How many s, p, d, f and g electrons does U²⁺ have?

The uranium ion U²⁺ has 90 electrons and a fixed nucleus, with H = Σᵢ(−½∇ᵢ² − 92/rᵢ) + W (continuum, nonrelativistic, atomic units), where W sums 1/rᵢⱼ over 4005 pairs. Let n count the electrons with orbital angular momentum l. Bound ⟨n⟩ in an exact ground state, of energy E.

Bounds are rounded outwards (lower ones down, upper ones up). The gap and percentages come from the printed numbers.

The Hartree–Fock determinant [Rn] 5f⁴ ⁵I gives E ≤ −25663. So for any number t, a lower bound L on H + tn gives, in the ground state, t⟨n⟩ ≥ L − E ≥ L + 25663. Smearing the 90 electrons to Gaussians of width s lowers their repulsion, and their difference from a screening charge (charges q shaped like exp(−r²/a²)) has a positive Coulomb energy. Dropping that square gives Onsager's inequality W ≥ Σᵢu(rᵢ) − D, with u(r) = maxₛ[Σq erf(r/√(a² + s²))/r − 1/(√(2π)s)] and D = ΣΣqq′/√(π(a² + a′²)). That leaves independent electrons, whose lowest levels we add up. At t = 0, (q, a) = (3.8, 0.023), (15.7, 0.087), (38.1, 0.27), (31, 0.89) gives D ≤ 9883.12 (the unrounded sum of self-energies near 250, 1130, 2145, 431 and cross terms near 748, 603, 149, 2379, 614, 1433). At a few radii, with one term for each Gaussian and the smeared electron's self-energy last, adding the terms as rounded:

r | best s | u(r) | screened charge 92 − ru
0.01 | 0.012 | 157 + 201 + 159 + 39 − 33 = 523 | 86.8
0.03 | 0.017 | 109 + 192 + 158 + 39 − 23 = 475 | 77.8
0.1 | 0.035 | 38.0 + 136.3 + 151.1 + 39.1 − 11.4 = 353.1 | 56.7
0.3 | 0.084 | 12.7 + 52.3 + 110.0 + 37.7 − 4.7 = 208.0 | 29.6
1 | 0.30 | 3.80 + 15.70 + 38.08 + 26.90 − 1.33 = 83.15 | 8.9
3 | 1.2 | 1.27 + 5.23 + 12.69 + 10.29 − 0.33 = 29.15 | 4.6

Lower bounds on the filled levels of −½∇² − 92/r + u are 1s² −3723.81, 2s² −651.72, 2p⁶ −632.55, 3s² −166.44, 3p⁶ −156.58, 3d¹⁰ −137.67, 4s² −43.24, 4p⁶ −38.60, 4d¹⁰ −29.82, 4f¹⁴ −17.59, 5s² −10.28, 5p⁶ −8.43, 5d¹⁰ −5.14, 6s² −2.30, 6p⁶ −1.80, 5f⁴ −1.39, so E ≥ −16201.46 − 9883.12 ≥ −26085. That gap, 422 or 1.6% of the upper bound's size, gets divided by t, so t can't be small, while a large t distorts the atom.

The term tn shifts every level of one l by t, so t > 0 bounds the count from below and t < 0 from above. Each time the screening is refitted and the levels are refilled. An l that the determinant leaves empty is only lowered. The table has the best t tried from a round series, and, if that gives information, a smaller and a larger one.

l | t | L | count
s | 100 | −25380 | ≥ 2.8
s | 200 | −24843 | ≥ 4.1
s | 500 | −23643 | ≥ 4.0
s | −20 | −26575 | ≤ 45.6
s | −50 | −27720 | ≤ 41.2
s | −100 | −30287 | ≤ 46.3
p | 70 | −24957 | ≥ 10.0
p | 150 | −23997 | ≥ 11.1
p | 300 | −22973 | ≥ 8.9
p | −20 | −26907 | ≤ 62.2
p | −50 | −28471 | ≤ 56.2
p | −100 | −31793 | ≤ 61.3
d | 70 | −24996 | ≥ 9.5
d | 150 | −24196 | ≥ 9.7
d | 300 | −24021 | ≥ 5.4
d | −20 | −26978 | ≤ 65.8
d | −50 | −28684 | ≤ 60.5
d | −100 | −32091 | ≤ 64.3
f | 3000 | −25726 | ≥ −0.1 (no information)
f | −20 | −26820 | ≤ 57.9
f | −50 | −28225 | ≤ 51.3
f | −100 | −31225 | ≤ 55.7
g | −15 | −26326 | ≤ 44.2
g | −30 | −26784 | ≤ 37.4
g | −70 | −28611 | ≤ 42.2

With the s levels raised by 200, (q, a) = (3.5, 0.022), (14.1, 0.081), (34.8, 0.25), (36.3, 0.83) gives D ≤ 9594.75 and, per electron, the lower bounds 1s² −3531.47, 2p⁶ −640.03, 2s² −459.02, 3p⁶ −162.32, 3d¹⁰ −143.85, 4p⁶ −41.70, 4d¹⁰ −32.99, 4f¹⁴ −20.95, 5p⁶ −9.06, 5d¹⁰ −5.64, 6p⁶ −1.79, 5f¹² −1.58, so H + tn ≥ −15247.44 − 9594.75 ≥ −24843. Compared with t = 0, the filling has 8 more in 5f, with 2 fewer in 3s, 2 fewer in 4s, 2 fewer in 5s and 2 fewer in 6s. Hence the s count is ≥ (−24843 + 25663)/200 ≥ 4.1.

With the p levels lowered by 50, (q, a) = (4.7, 0.026), (19.5, 0.1), (31.8, 0.33), (28.6, 2.2) gives D ≤ 7582.32 and, per electron, the lower bounds 1s² −3760.73, 2p⁶ −719.84, 2s² −689.51, 3p⁶ −244.29, 3s² −204.10, 3d¹⁰ −175.71, 4p⁶ −120.02, 5p⁶ −80.17, 4s² −74.57, 6p⁶ −64.35, 4d¹⁰ −61.63, 7p⁶ −56.86, 8p⁶ −53.30, 9p⁶ −51.79, 10p⁶ −51.15, 11p⁶ −50.81, 4f² −50.65, so H + tn ≥ −20888.00 − 7582.32 ≥ −28471. Compared with t = 0, the filling has 6 more in 7p, 6 more in 8p, 6 more in 9p, 6 more in 10p and 6 more in 11p, with 12 fewer in 4f, 2 fewer in 5s, 10 fewer in 5d, 4 fewer in 5f and 2 fewer in 6s. Hence the p count is ≤ (−28471 + 25663)/(−50) ≤ 56.2.

With the f levels lowered by 50, (q, a) = (5.4, 0.028), (22.6, 0.12), (29.9, 0.34), (29.7, 1.5) gives D ≤ 8438.90 and, per electron, the lower bounds 1s² −3753.41, 2s² −678.34, 2p⁶ −659.39, 3s² −188.78, 3p⁶ −179.08, 3d¹⁰ −160.95, 4f¹⁴ −86.87, 4s² −61.92, 5f¹⁴ −61.58, 4p⁶ −57.35, 6f¹⁴ −53.26, 7f¹² −51.04, so H + tn ≥ −19785.74 − 8438.90 ≥ −28225. Compared with t = 0, the filling has 10 more in 5f, 14 more in 6f and 12 more in 7f, with 10 fewer in 4d, 2 fewer in 5s, 6 fewer in 5p, 10 fewer in 5d, 2 fewer in 6s and 6 fewer in 6p. Hence the f count is ≤ (−28225 + 25663)/(−50) ≤ 51.3.

Taking the best rows, and that each count lies between 0 and 90:

l | determinant | certified
s | 2 + 2 + 2 + 2 + 2 + 2 | 4.1 to 41.2
p | 6 + 6 + 6 + 6 + 6 | 11.1 to 56.2
d | 10 + 10 + 10 | 9.7 to 60.5
f | 14 + 4 | 0.0 to 51.3
g | 0 | 0.0 to 37.4

The lower bounds account for 24.9 of the 90 electrons, or 28%. The table shows a positive mean count for s, p and d, and leaves that open for f and g.